Which solvable potential comes closest to a well behind a barrier?

In the continuum in three dimensions, H = −∇² + V(r) (ħ = 1, mass ½), with V(r) = 40(r − 3)e^(−r). With n radial nodes, bound the levels (n = 0, ℓ = 1), (n = 1, ℓ = 0), (n = 1, ℓ = 1) and (n = 2, ℓ = 0) by pointwise comparison with solvable potentials. Errors, in brackets, are relative to the binding energy.

Bounds are rounded outwards (lower ones down, upper ones up). Errors and the gap come from the printed numbers.

Let U be V plus the centrifugal term. If U − W ≥ c everywhere, min–max puts each level above c plus W's level, and U − W ≤ c puts it below. Each c is proved in interval arithmetic, for rounded parameters. Only some of the forms tried are listed. On each side the last is the best, leaving aside any that barely improves on a simpler one. Errors are measured from the middle of the node count's interval.

For n = 0, ℓ = 1, U = 40(r − 3)e^(−r) + 2/r², and a validated node count gives −39.938 < E < −39.937.
- The Coulomb form, W = s(s − 1)/r² − b/r, has the level −b²/(2n + 2s)². With s = 2 and b = 18: W = 2/r² − 18/r and U − W ≥ −25.05, tightest at r ≈ 0.45. Adding −(18/4)² ≈ −20.25 gives E ≥ −45.3 (13%).
- The Pöschl–Teller form, W = α²s(s − 1)/sinh²(αr) − α²b(b + 1) sech²(αr), has the level −α²(b − s − 2n)² if b > s + 2n. With α = 1.6, s = 1.86 and b = 4.65: W = 4.094976/sinh²(1.6r) − 67.2576 sech²(1.6r) and U − W ≥ −20.453, tightest at r ≈ 0.27 and 0.64. Adding −(1.6·2.79)² ≈ −19.9273 gives E ≥ −40.39 (1.1%).
- From below, the search found no gain from moving s away from 2 in the Coulomb form.
- Kratzer, with s = 3.8 and b = 58.2: W = 10.64/r² − 58.2/r and U − W ≤ 21.8, tightest at r ≈ 0.41 and 1.7. Adding −(58.2/7.6)² ≈ −58.64 gives E ≤ −36.8 (7.9%).
- Pöschl–Teller, with α = 1.3, s = 2 and b = 6.81: W = 3.38/sinh²(1.3r) − 89.884509 sech²(1.3r) and U − W ≤ 1.01, tightest at r ≈ 0.46 and 3.9. Adding −(1.3·4.81)² ≈ −39.10 gives E ≤ −38.0 (4.9%).
- The trigonometric Rosen–Morse form, W = s(s − 1)α²/sin²(αr) − bα cot(αr), has the level −b²/(2n + 2s)² + α²(n + s)² inside a wall at π/α. With α = 1.6, s = 2.67 and b = 24.2: W = 11.414784/sin²(1.6r) − 38.72 cot(1.6r) and U − W ≤ −36.942, tightest at r ≈ 0.30 and 0.68. Adding 4.272² − (24.2/5.34)² ≈ −2.2875 gives E ≤ −39.22 (1.8%).
The gap is 2.9%. This is how far the two best curves lie from U:
r | 0.2 | 0.33 | 0.51 | 0.73 | 0.99
probability inside r | 2% | 15% | 51% | 85% | 98%
Pöschl–Teller, below | 0.92 | 0.15 | 0.19 | 0.14 | 2.29
trigonometric Rosen–Morse, above | 3.27 | 0.06 | 0.27 | 0.05 | 2.82

For n = 1, ℓ = 0, U = 40(r − 3)e^(−r), and a validated node count gives −29.33 < E < −29.32.
- Coulomb, with s = 1 and b = 18.1: W = −18.1/r and U − W ≥ −24.82, tightest at r ≈ 0.45. Adding −(18.1/4)² ≈ −20.48 gives E ≥ −45.3 (54%).
- Pöschl–Teller, with α = 1.6, s = 0.9 and b = 5.15: W = −0.2304/sinh²(1.6r) − 81.0816 sech²(1.6r) and U − W ≥ −17.89, tightest at r ≈ 0.13 and 0.83. Adding −(1.6·2.25)² ≈ −12.96 gives E ≥ −30.9 (5.4%).
- The oscillator form, W = s(s − 1)/r² + b²r², has the level b(4n + 2s + 1). With s = 1 and b = 6.65: W = 44.2225r² and U − W ≤ −67.31, tightest at r ≈ 0.72. Adding 6.65·7 ≈ 46.55 gives E ≤ −20.7 (29%).
- Pöschl–Teller, with α = 1.1, s = 1 and b = 7.65: W = −80.068725 sech²(1.1r) and U − W ≤ 0.88, tightest at r ≈ 0.69 and 3.8. Adding −(1.1·4.65)² ≈ −26.16 gives E ≤ −25.2 (14%).
- Trigonometric Rosen–Morse, with α = 1.8, s = 1.63 and b = 16.3: W = 3.327156/sin²(1.8r) − 29.34 cot(1.8r) and U − W ≤ −38.87, tightest at r ≈ 0.15 and 0.86. Adding 4.734² − (16.3/5.26)² ≈ 12.81 gives E ≤ −26.0 (11%).

For n = 1, ℓ = 1, U = 40(r − 3)e^(−r) + 2/r², and a validated node count gives −17.683 < E < −17.682.
- Coulomb, with s = 2 and b = 28.7: W = 2/r² − 28.7/r and U − W ≥ −4.94, tightest at r ≈ 0.63. Adding −(28.7/6)² ≈ −22.88 gives E ≥ −27.9 (58%).
- Pöschl–Teller, with α = 1.3, s = 1.82 and b = 6.19: W = 2.522156/sinh²(1.3r) − 75.215309 sech²(1.3r) and U − W ≥ −8.95, tightest at r ≈ 0.26 and 1.0. Adding −(1.3·2.37)² ≈ −9.493 gives E ≥ −18.45 (4.3%).
- Pöschl–Teller, with α = 1.1, s = 2 and b = 7.59: W = 2.42/sinh²(1.1r) − 78.889701 sech²(1.1r) and U − W ≤ 0.93, tightest at r ≈ 0.70 and 3.7. Adding −(1.1·3.59)² ≈ −15.59 gives E ≤ −14.6 (17%).
- Kratzer, with s = 3.87 and b = 59.5: W = 11.1069/r² − 59.5/r and U − W ≤ 22.35, tightest at r ≈ 0.43 and 1.7. Adding −(59.5/9.74)² ≈ −37.32 gives E ≤ −14.9 (16%).
- Trigonometric Rosen–Morse, with α = 0.99, s = 2.95 and b = 34.1: W = 5.63802525/sin²(0.99r) − 33.759 cot(0.99r) and U − W ≤ −13.16, tightest at r ≈ 0.29 and 1.1. Adding 3.9105² − (34.1/7.9)² ≈ −3.3398 gives E ≤ −16.4 (7.3%).

For n = 2, ℓ = 0, U = 40(r − 3)e^(−r), and a validated node count gives −11.49 < E < −11.48.
- Pöschl–Teller, with α = 1.3, s = 0.88 and b = 6.82: W = −0.178464/sinh²(1.3r) − 90.131756 sech²(1.3r) and U − W ≥ −7.08, tightest at r ≈ 0.13 and 1.2. Adding −(1.3·1.94)² ≈ −6.36 gives E ≥ −13.5 (18%).
- Kratzer, with s = 3.16 and b = 52.3: W = 6.8256/r² − 52.3/r and U − W ≤ 19.06, tightest at r ≈ 0.34 and 1.9. Adding −(52.3/10.32)² ≈ −25.68 gives E ≤ −6.6 (43%).
- Trigonometric Rosen–Morse, with α = 0.94, s = 2.11 and b = 28.3: W = 2.06947956/sin²(0.94r) − 26.602 cot(0.94r) and U − W ≤ −11.06, tightest at r ≈ 0.20 and 1.4. Adding 3.8634² − (28.3/8.22)² ≈ 3.07 gives E ≤ −7.9 (31%).
- Pöschl–Teller, with α = 1, s = 1 and b = 8: W = −72 sech²(r) and U − W ≤ 0.91, tightest at r ≈ 0.90 and 3.6. Adding −(1·3)² ≈ −9.00 gives E ≤ −8.0 (30%).

By these comparisons, the step from (n = 0, ℓ = 1) up to (n = 1, ℓ = 0) is between 8.3 and 14.4, which proves their order.